Two-electron density-matrix bounds for triplet ozone (O₃), (12e, 9o)

The model geometry, chosen for the triplet, is C2v, with these bond lengths in Å: O1–O2, O2–O3 1.27. Angle: O1–O2–O3 131°. H is the Coulomb Hamiltonian of 12 electrons in the 9 natural orbitals of a ³B₁ CASSCF/cc-pVDZ solution, with 6 inner orbitals (4 a₁, 2 b₂) kept full. This finite model is defined by its integrals in double precision, and its lower bounds say nothing about the continuum.

Orbitals (C2v labels; main atomic weights):
1 (b₁): π(O–O); O2 2p 63%, O1/O3 2p 37%
2 (a₁): in-plane π(O–O); O2 2p 49%, O1/O3 2p 43%
3 (b₂): σ(O–O); O1/O3 2p 56%, O2 2p 43%
4 (a₂): nonbonding π; O1/O3 2p 100%
5 (b₂): nonbonding; O1/O3 2p 98%
6 (b₁): π*(O–O); O1/O3 2p 63%, O2 2p 37%
7 (a₁): in-plane π*(O–O); O1/O3 2p 84%, O2 2p 11%
8 (a₁): σ*(O–O); O1/O3 2p 53%, O2 2p 22%
9 (b₂): σ*(O–O); O2 2p 45%, O1/O3 2p 42%

The determinant Φ with occupations |222221100⟩ and unpaired spins up lies at −224.2261 hartree. E is H's lowest triplet eigenvalue, in millihartree (mEh) from there, and −E will be called the correlation energy. How closely does each positivity condition bound E, and what does it forbid?

Energy bounds are rounded outwards (lower ones down, upper ones up). The gaps and percentages that follow come from the printed numbers, and are rounded down where marked ≥.

⟨H⟩ is linear in the one- and two-electron density matrices (the moments), so its minimum under conditions that every state obeys is a lower bound, here certified in interval arithmetic. The minimizing moments are called the optimum. With annihilators a, occupations n = a†a and their total N, ⟨B†B⟩ ≥ 0 for any linear combination B of monomials aa (D), a†a† (Q) or a†a (G). For aaa (T1) or a†aa (T2), the three-electron terms cancel in ⟨B†B + BB†⟩ ≥ 0. With S_z = S = 1, the sum rules are ⟨X(N↑ − 7)⟩ = ⟨X(N↓ − 5)⟩ = ⟨XS₊⟩ = 0 for X = 1 or a†a. They fix 21 ↑↑, 35 ↑↓ and 10 ↓↓ electron pairs, and 1, 8 and 6 hole pairs. The 1,271 distinct moments fill blocks of these sizes.
operators | A₁ | A₂ | B₁ | B₂
D, Q, ΔS_z = 0 | 23 | 18 | 18 | 22
D, Q, ΔS_z = ±1 | 7 | 9 | 9 | 11
G, ΔS_z = 0 | 46 | 36 | 36 | 44
G, ΔS_z = ±1 | 23 | 18 | 18 | 22
T1, ΔS_z = ±1/2 | 81 | 83 | 79 | 81
T1, ΔS_z = ±3/2 | 19 | 25 | 21 | 19
T2, ΔS_z = ±1/2 | 270 | 258 | 255 | 270
T2, ΔS_z = ±3/2 | 81 | 83 | 79 | 81

H couples Φ by V = 151 mEh to a function with occupations |222112200⟩ that lies Δ = 291 above it, so those two alone reach about Δ/2 − √(V² + Δ²/4) = −64. Full CI (855 ³B₁ functions) gives a state Ψ with the leading weights |222221100⟩ 0.845, |222112200⟩ 0.076, |221211210⟩ 0.0072, |211221111⟩ 0.0068, |121222101⟩ 0.0062, |222211101⟩ 0.0056 and occupations 1.984, 1.966, 1.948, 1.904, 1.885, 1.110, 1.092, 0.069, 0.044. Another triplet lies only about 19 mEh higher, so an optimum may resemble a mixture of states more than Ψ. Ψ proves E ≤ −194.212 and is numerically exact, so a lower bound's gap to that is its own slack. Among cheaper upper bounds, CISD (111 functions) gives −173, CISDT (400 functions) gives −184.6 and CISDTQ (723 functions) gives −193.66, with excitations counted by orbital occupations.

In the ladder, Pauli caps each spin orbital at one electron. An eigenvalue is the least value of a condition's mean square over B with coefficients of norm 1, and the last column has those below −10⁻⁵ of the next two conditions, at each optimum.
conditions | E ≥ | gap | gap over −E | seconds | eigenvalues
D | −13400 | 13205.788 | 6800% | 1.8 | Q −5.0, G −31
D+Pauli | −10853 | 10658.788 | 5488% | 1.2 | Q −1.0, G −9.1
DQ | −1172 | 977.788 | 503% | 1.5 | G −1.1, T1 −0.39
DG | −243.2 | 48.988 | 25% | 1.8 | Q −0.051, T1 −0.037
DQG | −216.8 | 22.588 | 12% | 1.6 | T1 −0.016, T2 −0.022
DQG+T1 | −208.82 | 14.608 | 7.5% | 4.0 | T2 −0.0087
DQG+T2 | −196.061 | 1.849 | 0.95% | 30 | –
DQG+T1+T2 | −196.061 | 1.849 | 0.95% | 30 | –

D alone lets orbital 3 [σ(O–O)] hold 4.60 electrons, and Pauli closes 19% of the D gap.

The D+Pauli optimum violates Q, for example on orbital 4 [nonbonding π]. For B = a†₄↑a†₄↓, B†B = (1−n₄↑)(1−n₄↓) = 1 − n₄↑ − n₄↓ + n₄↑n₄↓ has the rounded mean 0.000 in Ψ, but −0.993 in that optimum. In all, Q closes 91% of the D+Pauli gap. Imposing this inequality alone gains next to nothing.

The DQ optimum violates G, for example on orbitals 4 [nonbonding π], 6 [π*(O–O)] and 8, 9 [σ*(O–O)]. Take B₁ = a†₆↑a₈↓ and B₂ = a†₄↑a₉↓.
rounded mean of | Ψ | DQ
B₁†B₁ = (1−n₆↑)n₈↓ = n₈↓ − n₆↑n₈↓ | 0.000 | 0.027
B₂†B₂ = (1−n₄↑)n₉↓ = n₉↓ − n₄↑n₉↓ | 0.000 | −0.030
B₁†B₂ = a†₈↓a₆↑a†₄↑a₉↓ = −a†₄↑a†₈↓a₉↓a₆↑ | 0.000 | 0.201
The last column's −0.030 for B₂ is already impossible, and the cross term makes it worse. For B = B₁ − B₂, ⟨B†B⟩ = 0.027 − 0.030 − 2×0.201 = −0.405, against 0.000 in Ψ. In all, G closes 98% of the DQ gap. Imposing this 2×2 block alone gives E ≥ −1169, or 0.3% of the gain from G. All of G on these 4 orbitals gives E ≥ −1142, or 3.1% of that gain.

The DG optimum violates Q, for example on orbitals 4 [nonbonding π] and 6 [π*(O–O)]. For B = a†₄↓a†₆↑, B†B = (1−n₄↓)(1−n₆↑) = 1 − n₄↓ − n₆↑ + n₄↓n₆↑ has the rounded mean 0.000 in Ψ, but −0.022 in that optimum. In all, Q closes 54% of the DG gap. Imposing this inequality alone gives E ≥ −242.8, or 1.5% of the gain from Q. All of Q on these 2 orbitals gives E ≥ −242.3, or 3.4% of that gain.

The DQG optimum violates T1, for example on orbitals 1 [π(O–O)], 4 [nonbonding π] and 6 [π*(O–O)]. For B = a₆↓a₄↓a₁↓ (braces are anticommutators), {B†, B} = n₁↓n₄↓n₆↓ + (1−n₁↓)(1−n₄↓)(1−n₆↓) = 1 − n₁↓ − n₄↓ − n₆↓ + n₁↓n₄↓ + n₁↓n₆↓ + n₄↓n₆↓ has the mean 0.001 in Ψ, but −0.014 in that optimum. In all, T1 closes 35% of the DQG gap. Imposing this inequality alone gives E ≥ −216.3, or 6.3% of the gain from T1. All of T1 on these 3 orbitals gives E ≥ −216.3, or 6.3% of that gain.

The DQG optimum violates T2, for example on orbitals 3 [σ(O–O)], 4 [nonbonding π], 6 [π*(O–O)] and 8, 9 [σ*(O–O)]. Take B₁ = a†₆↓a₉↓a₈↓ and B₂ = a†₄↓a₉↓a₃↓.
rounded mean of | Ψ | DQG
{B₁†, B₁} = (1−n₆↓)n₈↓n₉↓ + n₆↓(1−n₈↓)(1−n₉↓) = n₆↓ − n₆↓n₈↓ − n₆↓n₉↓ + n₈↓n₉↓ | 0.097 | 0.081
{B₂†, B₂} = n₃↓(1−n₄↓)n₉↓ + (1−n₃↓)n₄↓(1−n₉↓) | 0.011 | 0.000
{B₁†, B₂} = [n₉↓ + (1−n₉↓)]a†₄↓a†₈↓a₆↓a₃↓ = a†₄↓a†₈↓a₆↓a₃↓ | −0.022 | −0.028
In the last column B₂ has a mean square of about zero, which by Cauchy–Schwarz leaves no room for such a cross term. For B = B₁ + 2B₂, ⟨B†B + BB†⟩ = 0.081 + 4×0.000 − 4×0.028 = −0.031, against 0.053 in Ψ. In all, T2 closes 92% of the DQG gap. Imposing this 2×2 block alone gives E ≥ −216.6, or 1.0% of the gain from T2. All of T2 on these 5 orbitals gives E ≥ −216.3, or 2.4% of that gain.

The DQG+T1 optimum violates T2, for example on orbitals 2 [in-plane π(O–O)], 3 [σ(O–O)], 5 [nonbonding] and 8, 9 [σ*(O–O)]. Take B₁ = a†₈↑a₉↓a₂↓, B₂ = a†₃↑a₅↓a₃↓ and B₃ = a†₈↑a₈↓a₃↓, with {B₁†, B₂} = 0.
rounded mean of | Ψ | DQG+T1
{B₁†, B₁} = n₂↓(1−n₈↑)n₉↓ + (1−n₂↓)n₈↑(1−n₉↓) = n₈↑ − n₂↓n₈↑ + n₂↓n₉↓ − n₈↑n₉↓ | 0.0172 | 0.0217
{B₂†, B₂} = (1−n₃↑)n₃↓n₅↓ + n₃↑(1−n₃↓)(1−n₅↓) | 0.0175 | 0.0200
{B₃†, B₃} = n₃↓(1−n₈↑)n₈↓ + (1−n₃↓)n₈↑(1−n₈↓) | 0.0105 | 0.0059
{B₁†, B₃} = [(1−n₈↑) + n₈↑]a†₂↓a†₉↓a₈↓a₃↓ = a†₂↓a†₉↓a₈↓a₃↓ | −0.0096 | −0.0111
{B₂†, B₃} = [n₃↓ + (1−n₃↓)]a†₅↓a†₈↑a₈↓a₃↑ = a†₅↓a†₈↑a₈↓a₃↑ | −0.0031 | −0.0056
For B = 2B₁ + B₂ + 4B₃, the last column gives ⟨B†B + BB†⟩ = 4×0.0217 + 0.0200 + 16×0.0059 − 16×0.0111 − 8×0.0056 = −0.0212, against 0.0759 in Ψ. In all, T2 closes 87% of the DQG+T1 gap. Imposing this 3×3 block alone gives E ≥ −208.79, or 0.2% of the gain from T2. All of T2 on these 5 orbitals gives E ≥ −208.45, or 2.9% of that gain.

The optima's moments, here and above, are uncertified. In this selection, n with no arrow counts both spins, and S is an orbital's spin.
rounded mean of | Ψ | DQG+T1+T2 | DQG+T1 | DQG | DQ
n₁ | 1.984 | 1.983 | 1.979 | 1.977 | 1.790
n₂ | 1.966 | 1.965 | 1.961 | 1.959 | 1.821
n₃ | 1.948 | 1.946 | 1.943 | 1.942 | 1.767
n₄ | 1.904 | 1.901 | 1.877 | 1.832 | 1.485
n₅ | 1.885 | 1.882 | 1.868 | 1.866 | 1.423
n₆ | 1.110 | 1.109 | 1.106 | 1.095 | 1.094
n₇ | 1.092 | 1.097 | 1.128 | 1.187 | 1.379
n₈ | 0.069 | 0.072 | 0.083 | 0.087 | 0.740
n₉ | 0.044 | 0.045 | 0.054 | 0.057 | 0.502
a†₈↑a†₈↓a₂↓a₂↑ | −0.074 | −0.076 | −0.091 | −0.098 | −0.082
a†₉↑a†₉↓a₃↓a₃↑ | −0.065 | −0.066 | −0.077 | −0.090 | −0.156
a†₈↑a†₈↓a₃↓a₃↑ | −0.050 | −0.051 | −0.052 | −0.056 | −0.052
S₆·S₇ | 0.216 | 0.215 | 0.206 | 0.194 | −0.013
S₄·S₅ | 0.020 | 0.019 | 0.019 | 0.017 | −0.044

So −196.061 ≤ E ≤ −194.212. CISD provably holds at least 173/216.8 ≥ 79.7% of the correlation energy by DQG, and 173/196.061 ≥ 88.2% by DQG+T1+T2.